A conformal image of the disc, of degree 13 and with twofold symmetry

The region is the image of |z| < 1 under f = z + z³/3 + z⁵/10 + z⁷/14 + z⁹/18 + z¹¹/44 + z¹³/52. Bound the lowest eigenvalue λ of the continuum −∇² with a hard wall.

Bounds are rounded outwards (lower ones down, upper ones up). Gaps and percentages come from the printed bounds.

Here f′ = 1 + z² + z⁴/2 + z⁶/2 + z⁸/2 + z¹⁰/4 + z¹²/4. As (1 − z²)f′ = 1 − z⁴/2 − z¹⁰/4 − z¹⁴/4 has a positive real part, f is close-to-convex and so one-to-one (Kaplan). Pulled back to the disc, with z = r exp(iθ), the problem is −∇²ψ = λ|f′|²ψ. The area is π(1 + 1/3 + 1/20 + 1/28 + 1/36 + 1/176 + 1/208) ≤ 1.45732π, so with j = 2.4048255…, Faber–Krahn gives λ ≥ j²/1.45732 ≥ 3.968. The trial state 1 − r² gives λ ≤ 1/(1/6 + 1/60 + 1/840 + 1/2016 + 1/3960 + 1/27456 + 1/43680) ≤ 5.396. The torsion function solves −∇²w₁ = |f′|² term by term:

source | term of w₁ | ∫source×w₁/π
1 | (1 − r²)/4 | 0.14993
r⁴ | (1 − r⁶)/36 | 0.02653
r⁸/4 | (1 − r¹⁰)/400 | 0.00274
r¹²/4 | (1 − r¹⁴)/784 | 0.00149
r¹⁶/4 | (1 − r¹⁸)/1296 | 0.00094
r²⁰/16 | (1 − r²²)/7744 | 0.00016
r²⁴/16 | (1 − r²⁶)/10816 | 0.00012
2r² × cos 2θ | (r² − r⁴)/6 × cos 2θ | 0.01809
r⁶ × cos 2θ | (r² − r⁸)/60 × cos 2θ | 0.00375
r¹⁰/2 × cos 2θ | (r² − r¹²)/280 × cos 2θ | 0.00103
r¹⁴/2 × cos 2θ | (r² − r¹⁶)/504 × cos 2θ | 0.00065
r¹⁸/4 × cos 2θ | (r² − r²⁰)/1584 × cos 2θ | 0.00022
r²²/8 × cos 2θ | (r² − r²⁴)/4576 × cos 2θ | 0.00008
r⁴ × cos 4θ | (r⁴ − r⁶)/20 × cos 4θ | 0.00150
r⁸ × cos 4θ | (r⁴ − r¹⁰)/84 × cos 4θ | 0.00083
r¹²/2 × cos 4θ | (r⁴ − r¹⁴)/360 × cos 4θ | 0.00027
r¹⁶/4 × cos 4θ | (r⁴ − r¹⁸)/1232 × cos 4θ | 0.00009
r²⁰/4 × cos 4θ | (r⁴ − r²²)/1872 × cos 4θ | 0.00007
r⁶ × cos 6θ | (r⁶ − r⁸)/28 × cos 6θ | 0.00058
r¹⁰ × cos 6θ | (r⁶ − r¹²)/108 × cos 6θ | 0.00037
r¹⁴/4 × cos 6θ | (r⁶ − r¹⁶)/880 × cos 6θ | 0.00006
r¹⁸/4 × cos 6θ | (r⁶ − r²⁰)/1456 × cos 6θ | 0.00005
r⁸ × cos 8θ | (r⁸ − r¹⁰)/36 × cos 8θ | 0.00023
r¹²/2 × cos 8θ | (r⁸ − r¹⁴)/264 × cos 8θ | 0.00008
r¹⁶/4 × cos 8θ | (r⁸ − r¹⁸)/1040 × cos 8θ | 0.00003
r¹⁰/2 × cos 10θ | (r¹⁰ − r¹²)/88 × cos 10θ | 0.00004
r¹⁴/2 × cos 10θ | (r¹⁰ − r¹⁶)/312 × cos 10θ | 0.00003
r¹²/2 × cos 12θ | (r¹² − r¹⁴)/104 × cos 12θ | 0.00001

The last column adds up to m₁ ≤ 0.20997. The disc with the same torsional rigidity πm₁ has a lower level (Kohler-Jobin), so λ ≥ j²/√(8m₁) ≥ 4.4621. Iterate −∇²wₙ₊₁ = |f′|²wₙ exactly, with mₙ = ∫|f′|²wₙ/π and m₀ = area/π. Then wₙ has the energy m₂ₙ₋₁/m₂ₙ, an upper bound, and the variance m₂ₙ₋₂/m₂ₙ − (m₂ₙ₋₁/m₂ₙ)². From below, Payne–Rayner's (∫ψ)² ≥ (4π/λ)∫ψ² gives λ²ⁿ⁺¹ ≥ 4/m₂ₙ, and Temple can use λ₂ ≥ 7.93, twice Faber–Krahn's bound (Krahn–Szegő).

n | m₂ₙ₋₁ | m₂ₙ | variance | Payne–Rayner | Temple | upper | Temple's gap/upper | time so far
1 | 0.2099681 | 0.04016094 | 8.953 | 4.6353 | 1.914 | 5.229 | 63% | 8 ms
2 | 0.007952323 | 0.001586921 | 0.196 | 4.7896 | 4.944 | 5.012 | 1.4% | 60 ms
3 | 0.0003173907 | 6.352623×10⁻⁵ | 0.0184 | 4.8482 | 4.9899 | 4.99622 | 0.13% | 0.2 s

The best mixtures of the first two, three and four iterates put λ in [4.961, 5.001], [4.99342, 4.99431] and [4.994255, 4.994259]. Against the last upper bound, Faber–Krahn is 21% too low, and Kohler-Jobin 11%.